Quantum Max Cut on a graph with 8 vertices and 14 edges, with weights

On 8 qubits, hᵢⱼ = (1 − SWAPᵢⱼ)/2 projects on a singlet. Bound the top eigenvalue λ of Σ w hᵢⱼ over the 14 edges:
w = 2 on 1–2, 1–4, 2–3, 3–4, 5–6, 5–7, 5–8, 6–7, 6–8, 7–8
w = 1 on 1–7, 2–6, 3–8, 4–5

Bounds are rounded outwards (lower ones down, upper ones up). Percentages come from the printed bounds, and the share of λ that the matching achieves is rounded down.

Any state's score bounds λ from below. A maximum cut, {1,3,5,6} | {2,4,7,8}, misses 5–6, 7–8, and scores 20/2 as a product state. Singlets on the matching 1–4, 2–3, 5–6, 7–8 leave 1/4 on the other edges, and score 8 + 16/4 = 12.

From above, a star of d edges has Σh ≤ (d+1)/2, so the positive parts of 2⟨h⟩ − 1 form a fractional matching. Its dual, yᵢ + yⱼ ≥ w with y = 2 on {1,3} and 1 on {5,6,7,8} (0 elsewhere), gives λ ≤ (24 + 8)/2 = 16.

Squares of Hermitian operators are nonnegative, and expand by h² = h and {hᵢⱼ, hᵢₖ} = (hᵢⱼ + hᵢₖ − hⱼₖ)/2. Images are under the 8 symmetries generated by (1 3)(7 8), (2 4)(5 6) and (1 4)(2 3)(5 7)(6 8).
  (7 − 4(h₁₂ + h₁₄) − 3h₁₇)² = 49 − 26(h₁₂ + h₁₄) − 21h₁₇ − 8h₂₄ − 6(h₂₇ + h₄₇), weight 37, 4 images
  (8 − h₁₇ − 5(h₅₇ + h₆₇ + h₇₈))² = 64 − 7.5h₁₇ − 27.5(h₅₇ + h₆₇ + h₇₈) − 2.5(h₁₅ + h₁₆ + h₁₈) − 12.5(h₅₆ + h₅₈ + h₆₈), weight 24, 4 images
The weighted sum is ≥ 0, with constant 4×37×49 + 4×24×64 = 13396. Dropping non-edges, each coefficient of −h should reach 960w:
  1–2, 1–4, 2–3, 3–4: 2×37×26 = 1924
  1–7, 2–6, 3–8, 4–5: 37×21 + 24×7.5 = 957, short by 3 each
  5–6, 7–8: 2×24×12.5 + 2×24×27.5 = 1920
  5–7, 5–8, 6–7, 6–8: 2×24×27.5 + 2×24×12.5 = 1920
Since h ≤ 1, λ ≤ (13396 + 12)/960 < 13.9667.

Diagonalization certifies 13.42572 ≤ λ ≤ 13.42573. Measured from the lower end, the stars are 19% off and these squares 4.0%. At level k of a hierarchy, a semidefinite program finds the best sum of squares of degree-k polynomials in Paulis or swaps:
  Pauli level 1 (7 moments): λ ≤ 18.0001, 34% off
  swap level 1 (45 moments): λ ≤ 13.4898, 0.48% off
  Pauli level 2 (45 moments): λ ≤ 13.4475, 0.16% off
  swap level 1 plus products of two edges (119 moments, 0.1 s): λ ≤ 13.42573, <0.001% off

Uncertified ⟨h⟩ at swap level 1 (in brackets, the top eigenstate), for one edge of each symmetry class: 0.71 (0.72) on 1–2, 0.50 (0.48) on 1–7, 0.01 (0.01) on 5–6, 0.71 (0.72) on 5–7.

Total spin 4 scores 0. For each lower total spin S, the top eigenvalue, and its bound from swap level 1 with ⟨hS²⟩ = S(S+1)⟨h⟩ imposed:
  S = 3, irrep [7,1], dimension 8 − 1 = 7: 5; bound 5.111
  S = 2, irrep [6,2], dimension 28 − 8 = 20: x/2 ≈ 9.191, where x³ − 34x² + 328x − 752 = 0; bound 9.445
  S = 1, irrep [5,3], dimension 56 − 28 = 28: x/2 ≈ 11.860, where x³ − 50x² + 792x − 4000 = 0; bound 12.144
  S = 0, irrep [4,4], dimension 70 − 56 = 14: x/2 ≈ 13.426, where x⁴ − 64x³ + 1408x² − 12224x + 32256 = 0; bound 13.490
Only S = 0 has a bound reaching λ.

By the printed squares alone, the matching achieves 12/13.9667 ≥ 85.9% of λ.